Casimir bounds for spins 1 on a polyhedron of 12 triangles and 3 quadrilaterals

All 11 sites have spin s = 1. H = Σ J Sᵢ·Sⱼ over 24 bonds:
J = 1 on the path 1–2–…–11, 1–9, 1–10, 2–4, 2–5, 2–9, 2–10, 3–8, 3–9, 4–7, 5–10, 6–10, 6–11, 8–11, 9–11
Bound E₀, the lowest of its 177,147 energies, by splitting H into solvable pieces.

Bounds are rounded outwards (lower ones down, upper ones up). Gaps, the slack and its shares come from the printed numbers.

If H is a sum of pieces, E₀ is at least the sum of their lowest eigenvalues. S(A) sums the spins on the sites A, so S(A)² = Σ s(s+1) + 2Σ Sᵢ·Sⱼ. Two such spins of sizes a and b, coupled to c (written a ⊗ b → c), have S(A)·S(B) = [c(c+1) − a(a+1) − b(b+1)]/2. Images are under the 6 symmetries generated by (3 5)(6 8)(9 10) and (2 9)(4 8)(5 11).

Minimizing each bond, E₀ ≥ −24×1×(1 + 1) = −48. That would need S₂·S(1,3,4,5,9,10) = −6×2 = −12, below its minimum −7.

A star is a site with some of its neighbours. A linear program shares the couplings among stars:
  0.5 S₂·S(1,3,4,5,9,10) ≥ −0.5×1×(6 + 1) = −3.5; likewise S₉·S(1,2,3,8,10,11) and S₁₀·S(1,2,5,6,9,11)
  0.5 S₃·S(2,4,8,9) ≥ −0.5×1×(4 + 1) = −2.5; likewise S₅·S(2,4,6,10) and S₁₁·S(6,8,9,10)
  0.5 S₄·S(2,3,5,7) ≥ −0.5×1×(4 + 1) = −2.5; likewise S₆·S(5,7,10,11) and S₈·S(3,7,9,11)
  0.5 S₁·S(2,9,10) ≥ −0.5×1×(3 + 1) = −2
  0.5 S₇·S(4,6,8) ≥ −0.5×1×(3 + 1) = −2
Pairs in several pieces get their full J: 2×0.5 = 1 on 1–2, 2–3, 2–4, 2–9, 3–4, 4–7 (and pairs equivalent by symmetry). So E₀ ≥ −3×3.5 − 3×2.5 − 3×2.5 − 2 − 2 = −29.5. No weights do better: ⟨Sᵢ·Sⱼ⟩ = −4/3 on 1–2, 1–9, 1–10, 4–7, 6–7, 7–8; −1.25 on 2–3, 2–5, 3–4, 3–8, 3–9, 4–5, 5–6, 5–10, 6–11, 8–11, 9–11, 10–11; −7/6 on 2–4, 6–10, 8–9; −1 on 2–9, 2–10, 9–10 obeys all such inequalities at this energy. But it makes S(1,2,9,10)² = 8 + 2×(−3×4/3 − 3×1) = −6, below its minimum 0.

Adding triangles and tetrahedra:
  0.5 S₃·S(2,4,8,9) ≥ −0.5×1×(4 + 1) = −2.5; likewise S₅·S(2,4,6,10) and S₁₁·S(6,8,9,10)
  0.5 S(1,2,9,10)² ≥ 0
  S₇·S(4,6,8) ≥ −1×(3 + 1) = −4
  0.25 S(2,3,4)² ≥ 0; likewise S(2,4,5)², S(3,8,9)², S(5,6,10)², S(6,10,11)² and S(8,9,11)²
Pairs in several pieces get their full J: 2×0.5 = 1 on 2–3, 2–4, 3–4 (and pairs equivalent by symmetry). Subtract the squares' s(s+1) terms, 6.5×2 = 13. So E₀ ≥ −3×2.5 − 4 − 13 = −24.5. Bicliques such as S(2,9)·S(1,3,10) gain nothing.

S(A)², S(B)² and S(A)·S(B) commute, so mixed pieces are solvable too, bonded or not:
  −0.04 S(2,4)·S(6,8,9,11) + 0.014 S(2,4)² + 0.013 S(6,8,9,11)² is least at 2 ⊗ 3 → 5: −0.04×6 + 0.014×6 + 0.013×12 = 0 [6 images]
  −0.118 S₄·S(3,6,8,9,10) + 0.02 S(3,6,8,9,10)² is least at 1 ⊗ 2 → 3: −0.118×2 + 0.02×6 = −0.116 [6 images]
  −0.042 S(2,4)·S(6,7,8) + 0.007 S(2,4)² + 0.021 S(6,7,8)² is least at 2 ⊗ 2 → 4: −0.042×4 + 0.007×6 + 0.021×6 = 0 [3 images]
  0.892 S₃·S(2,4,8,9) + 0.146 S(2,4,8,9)² is least at 1 ⊗ 3 → 2: 0.892×(−4) + 0.146×12 = −1.816 [3 images]
  0.134 S₄·S(2,3,5,7) + 0.021 S(2,3,5,7)² is least at 1 ⊗ 3 → 2: 0.134×(−4) + 0.021×12 = −0.284 [3 images]
  S₁·S(2,9,10) + 0.354 S(2,9,10)² is least at 1 ⊗ 1 → 0: (−2) + 0.354×2 = −1.292
  0.824 S₇·S(4,6,8) + 0.125 S(4,6,8)² is least at 1 ⊗ 3 → 2: 0.824×(−4) + 0.125×12 = −1.796
  −0.042 S₃·S₅ ≥ −0.042×1×1 = −0.042; likewise S₃·S₁₁ and S₅·S₁₁
  −0.084 S₃·S₇ ≥ −0.084×1×1 = −0.084; likewise S₅·S₇ and S₇·S₁₁
Pairs in several pieces get their full J: 0.892 + 0.042 + 0.04 + 0.026 = 1 on 2–3; 2×0.292 + 0.134 + 4×0.04 + 2×0.028 + 2×0.026 + 0.014 = 1 on 2–4; 0.292 + 2×0.04 + 0.026 − 3×0.04 − 0.042 − 2×0.118 = 0 on 2–6; 0.042 − 0.042 = 0 on 2–7, 3–5; 0.708 + 0.292 + 2×0.04 − 2×0.04 = 1 on 2–9; 2×0.04 − 2×0.04 = 0 on 2–11, 3–6; 0.892 + 0.134 + 0.04 + 2×0.026 − 0.118 = 1 on 3–4; 2×0.042 − 0.084 = 0 on 3–7; 0.292 + 0.25 + 0.042 + 2×0.04 + 2×0.026 − 4×0.04 − 2×0.042 − 4×0.118 = 0 on 4–6; 0.824 + 0.134 + 2×0.042 − 0.042 = 1 on 4–7 (and pairs equivalent by symmetry). Subtract the squares' s(s+1) terms, 4.752×2 = 9.504. So E₀ ≥ −6×0.116 − 3×1.816 − 3×0.284 − 1.292 − 1.796 − 3×0.042 − 3×0.084 − 9.504 = −19.966.

Any state's mean energy bounds E₀ from above. A collinear state with 2, 4, 6, 8, 9 down frustrates 1–10, 2–4, 2–9, 5–10, 8–9, 10–11 and gives −18×1 + 6×1 = −12. In a coupled state Sᵢ acts as gᵢS(A) (projection theorem), with g = 1 at first. Joining A to B adds the energy K times the product S(A)·S(B), where K = Σ J gᵢgⱼ over the bonds between them:
  Align S(3,5,11) to 3: g = 1/3.
  Align S(4,6,8) to 3: g = 1/3.
  Align S(9,10) to 2: g = 1/2, inner bonds 1×1 = 1.
  S₂ with S(9,10), 1 ⊗ 2 → 2: product (6 − 2 − 6)/2 = −1, K = 2×1×(1/2) = 1, energy −1; g scales by (2 − 1)/6 = 1/6 and 5/6.
  S₁ with S(2,9,10), 1 ⊗ 2 → 1: product (2 − 2 − 6)/2 = −3, K = 1×(1/6) + 2×1×(5/12) = 1, energy −3; g scales by (2 − 3)/2 = −1/2 and 3/2.
  S(4,6,8) with S₇, 3 ⊗ 1 → 2: product (6 − 12 − 2)/2 = −4, K = 3×1×(1/3) = 1, energy −4; g scales by (12 − 4)/6 = 4/3 and −1/3.
  S(3,5,11) with S(4,6,7,8), 3 ⊗ 2 → 1: product (2 − 12 − 6)/2 = −8, K = 6×1×(1/3)×(4/9) = 8/9, energy −64/9; g scales by (12 − 8)/2 = 2 and −1.
  S(1,2,9,10) with S(3…8,11), 1 ⊗ 1 → 0: product (0 − 2 − 2)/2 = −2, K = 2×1×(1/4)×(2/3) + 1×(−4/9)×(1/4) + 4×1×(5/8)×(2/3) + 2×1×(−4/9)×(5/8) = 4/3, energy −8/3.
So E₀ ≤ 1 − 1 − 3 − 4 − 64/9 − 8/3 = −151/9, with S = 0.

method | certified E₀ | relative gap to −17.937
24 bonds | ≥ −48.000 | 168%
+ 245 stars | ≥ −29.500 | 64%
+ 14 triangles and tetrahedra | ≥ −24.500 | 37%
+ 24 bicliques | ≥ −24.500 | 37%
29 pieces as above | ≥ −19.966 | 11%
best mixed pieces found on pairs, ≤ 6 connected sites, stars or bicliques (0.1 s) | ≥ −19.701 | 9.8%
SDP, ⟨O†O⟩ ≥ 0 for O linear in the spins (16 moments, <0.1 s) | ≥ −26.003 | 45%
SDP, O quadratic (329 moments, 0.3 s) | ≥ −18.396 | 2.6%
collinear | ≤ −12.000 | 33%
coupled | ≤ −16.777 | 6.5%
matrix-product state (51 multiplets kept, S = 0, 2 s) | ≤ −17.937 | 0

Uncertified ⟨Sᵢ·Sⱼ⟩, averaged over images, in the matrix-product state (coupled state in brackets): −0.955 (−1.000) on 1–2, −0.843 (−0.667) on 2–3, 0.363 (0.444) on 2–4, −0.026 (0.000) on 2–9, −1.192 (−1.185) on 3–4, −1.293 (−1.333) on 4–7. The last split's slack, −17.937 + 19.966 = 2.029, divides among its pieces by how far their means in that state (from unrounded correlations) exceed their minima:
piece | mean | minimum | share with images
−0.118 S₄·S(3,6,8,9,10) + 0.02 S(3,6,8,9,10)² | −0.022 | −0.116 | 28%
S₁·S(2,9,10) + 0.354 S(2,9,10)² | −0.79 | −1.292 | 25%
0.892 S₃·S(2,4,8,9) + 0.146 S(2,4,8,9)² | −1.68 | −1.816 | 20%
−0.04 S(2,4)·S(6,8,9,11) + 0.014 S(2,4)² + 0.013 S(6,8,9,11)² | 0.047 | 0 | 14%
−0.042 S(2,4)·S(6,7,8) + 0.007 S(2,4)² + 0.021 S(6,7,8)² | 0.039 | 0 | 6%
0.134 S₄·S(2,3,5,7) + 0.021 S(2,3,5,7)² | −0.257 | −0.284 | 4%
−0.084 S₃·S₇ | −0.072 | −0.084 | 2%
0.824 S₇·S(4,6,8) + 0.125 S(4,6,8)² | −1.771 | −1.796 | 1%
−0.042 S₃·S₅ | −0.035 | −0.042 | 1%
Rounding makes the shares total 101%.